Four bosons in a lattice of four wells, in one dimension

Four bosons (ħ = m = 1) move in the continuum between hard walls at x = ±4, in the potential v(x) = 0.5 cos(πx). They have the Rydberg-dressed repulsion w(r) = 1/[1 + (r/2)⁶]. E is the lowest level, and E′ the second level.

Bounds, including those on one-particle levels, are rounded outwards (lower ones down, upper ones up). Gaps come from the printed numbers.

The lowest one-particle levels are:
orbital | free wavenumber | energy to first order in v | certified at least
1 | (1/8)π | 0.077 + 0 | 0.050
2 | (1/4)π | 0.308 + 0 | 0.274
3 | (3/8)π | 0.694 + 0 | 0.638
4 | (1/2)π | 1.234 − 0.250 | 0.977
Dropping w gives E ≥ 4 × 0.050 = 0.200.

A preliminary trial state gives E ≤ 2.77. Bazley's inequality w ≥ P[P(w + c)⁻¹P]⁻¹P − c holds for any projection P and shift c > 0. If P keeps the orbital products with energy under the cutoff 2.77 + 6c, all others stay at or above 2.77, and a finite matrix gives the bound. Projected singly, the pairs in the orbitals (1,1,1,1), even or odd under exchange, would trade means for harmonic means:
pair | number | ⟨w⟩ | 1/⟨1/(w + 0.2)⟩ − 0.2
(1,1) even | 6 | 0.658 | 0.387
First order is about 0.200 + 6 × 0.658 ≈ 4.148. The cutoff 3.97 keeps 58 states and gives 2.723. The best trial state's main configurations in the first eight orbitals have these uncertified weights.
orbitals | energy | in that matrix's lowest state | in the best trial state
(1,1,1,3) | 3 × 0.050 + 0.638 = 0.788 | 0.3310 | 0.3309
(1,1,1,1) | 4 × 0.050 = 0.200 | 0.2380 | 0.2418
(1,1,2,2) | 2 × 0.050 + 2 × 0.274 = 0.648 | 0.1798 | 0.1796
(2,2,2,2) | 4 × 0.274 = 1.096 | 0.1006 | 0.1042
(1,1,3,3) | 2 × 0.050 + 2 × 0.638 = 1.376 | 0.0496 | 0.0524
(1,1,2,4) | 2 × 0.050 + 0.274 + 0.977 = 1.351 | 0.0378 | 0.0352
(1,2,2,3) | 0.050 + 2 × 0.274 + 0.638 = 1.236 | 0.0207 | 0.0230
all others | – | 0.0425 | 0.0329

Rayleigh–Ritz gives upper bounds, and gaps are relative to w's effect, 2.56.
c | cutoff | states | lower | upper | gap | time
0.2 | 3.97 | 58 | 2.723 | 2.772 | 1.9% | 30 ms
0.7 | 6.97 | 155 | 2.7593 | 2.7652 | 0.23% | 40 ms
1.5 | 11.77 | 401 | 2.76377 | 2.76436 | 0.023% | 0.11 s
3 | 20.77 | 1157 | 2.764245 | 2.764280 | 0.0014% | 0.78 s
At the fixed cutoff 11.77, c = 0.075 gives 2.76226, c = 0.75 gives 2.76344, c = 1.5 gives 2.76377 and c = 1.65 gives only the omitted states' 11.77 − 6 × 1.65 = 1.87. Altogether 2.764245 ≤ E ≤ 2.764280.

The same method encloses the other states.
state | bound without w | main orbitals and weight | lower | upper | minus E
second level | 0.424 | (1,2,2,2), 34% | 3.218932 | 3.218967 | [0.454652, 0.454722]
third level | 0.648 | (2,2,2,2), 34% | 3.426771 | 3.426815 | [0.662491, 0.662570]

Other repulsions give:
w | E | E′ − E
0.1/[1 + (r/2)⁶] | [0.57125, 0.57127] | [0.26000, 0.26004]
0.25/[1 + (r/2)⁶] | [1.04412, 1.04416] | [0.30559, 0.30567]
0.5/[1 + (r/2)⁶] | [1.69147, 1.69158] | [0.36838, 0.36861]
1.5/[1 + (r/2)⁶] | [3.72297, 3.72355] | [0.47335, 0.47503]